12 repelling beads joined by 15 springs

Classical beads a to l move in three dimensions. Each of the springs ab, ad, bc, bh, cd, ce, ef, el, fg, fk, gh, gj, hi, ij, kl has the energy r²/2, and each of the 66 pairs of beads adds 1/r², r being their distance. Springs can cross. Enclose the lowest energy E₀.

Bounds are rounded outwards (lower ones down, upper ones up), the best c down, and energies in other dimensions up. Gaps come from the printed bounds.

For any w > 0, 1/r² ≥ m(w) − wr²/2 with m = √(2w), and equality at w = 2/r⁴. Giving each pair a weight w leaves Σ m(w) plus a quadratic form in the positions, with the matrix Ω = L − L(w), where L is the springs' graph Laplacian and L(w) that of the weights. So Ω ⪰ 0 proves E₀ ≥ Σ m(w).

Equal weights. The degrees are 2, 3, 3, 2, 3, 3, 3, 3, 2, 2, 2, 2, and det(λ − L) = λ(λ − 2)³(λ − 3)²(λ² − 5λ + 2)²(λ² − 8λ + 14). Its lowest nonzero root, 0.4384, must cover the eigenvalue 12w of L(w), so w = 0.03653 (rounded down) and E₀ ≥ 17.83.

Paths. There are 15, 18, 18, 12, 3 pairs at graph distances D = 1, 2, 3, 4, 5. Try w = c/D⁴. By Cauchy–Schwarz a pair's r² is at most D times the sum of r² along a shortest path, so it loads each spring there by c/D³, shared equally among such paths. The loads, divided by c, are
bh ce fg: 1 + 4/8 + (13/2)/27 + (14/3)/64 + (6/5)/125 = 1.8233
bc ef gh: 1 + 3/8 + (9/2)/27 + (11/3)/64 + 1/125 = 1.607
ab cd el fk gj hi: 1 + 2/8 + 3/27 + 3/64 + 1/125 = 1.416
ad ij kl: 1 + 1/8 + 1/27 + (5/3)/64 + (4/5)/125 = 1.1945
Loads up to 1 keep Ω ⪰ 0, so c ≈ 0.5485. The unrounded c gives m ≈ 1.0473, 0.2618, 0.1164, 0.0655, 0.0419 and E₀ ≥ 23.42. Testing Ω directly allows c = 0.6801, for 26.08.

Free weights. E is convex in the Gram matrix of the beads, so its minimum in 11 dimensions is easy to find, and its unrounded distances give the best w, here rounded down.
pairs | D | r | w | m
ab cd el fk gj hi | 1 | 1.334 | 0.632 | 1.1243
ad ij kl | 1 | 1.258 | 0.799 | 1.2641
bc ef gh | 1 | 1.415 | 0.499 | 0.9990
bh ce fg | 1 | 1.462 | 0.437 | 0.9349
ac bd ek fl gi hj | 2 | 1.886 | 0.158 | 0.5621
ah bi cl de fj gk | 2 | 2.721 | 0.0364 | 0.2698
be bg cf ch eg fh | 2 | 2.492 | 0.0518 | 0.3219
ae bj ck dh fi gl | 3 | 3.320 | 0.0164 | 0.1811
ag bl ci df ej hk | 3 | 3.824 | 0.00935 | 0.1367
ai dl jk | 3 | 3.847 | 0.00913 | 0.1351
bf cg eh | 3 | 2.877 | 0.0291 | 0.2412
af bk cj dg ei hl | 4 | 4.058 | 0.00737 | 0.1214
aj al di dk ik jl | 4 | 4.606 | 0.00444 | 0.0942
ak dj il | 5 | 5.104 | 0.00294 | 0.0767
Ω has the diagonal 0.321, 1.072, 1.072, 0.321, 1.072, 1.072, 1.072, 1.072, 0.321, 0.321, 0.321, 0.321, and exact elimination finds only the positive pivots 0.321, 0.649, 0.837, 0.08, 0.456, 0.718, 0.688, 0.159, 0.06, 0.001, 0.008. So E₀ ≥ 27.822. Weights of 14 digits (0.01 s) give 27.835407, and with the best of 150 descents in 3D,
27.835407 ≤ E₀ ≤ 27.835408.

Relative to the upper bound, the gap is 36% with equal weights, 16% with paths, 6.3% with the best c and under 0.0001% with free weights. The relaxed optimum spans 2 dimensions (numerically), with Σx² = 27.4, 27.4 along its principal axes. In a ground state the form ½ Σ Ω_ij x_i·x_j of the 14-digit weights can't exceed their gap, 1×10⁻⁶. Past its lowest 3, the eigenvalues of that Ω exceed 0.19, so the squared distances from a plane sum to at most 2×10⁻⁵. In 1D the best found is 47.490.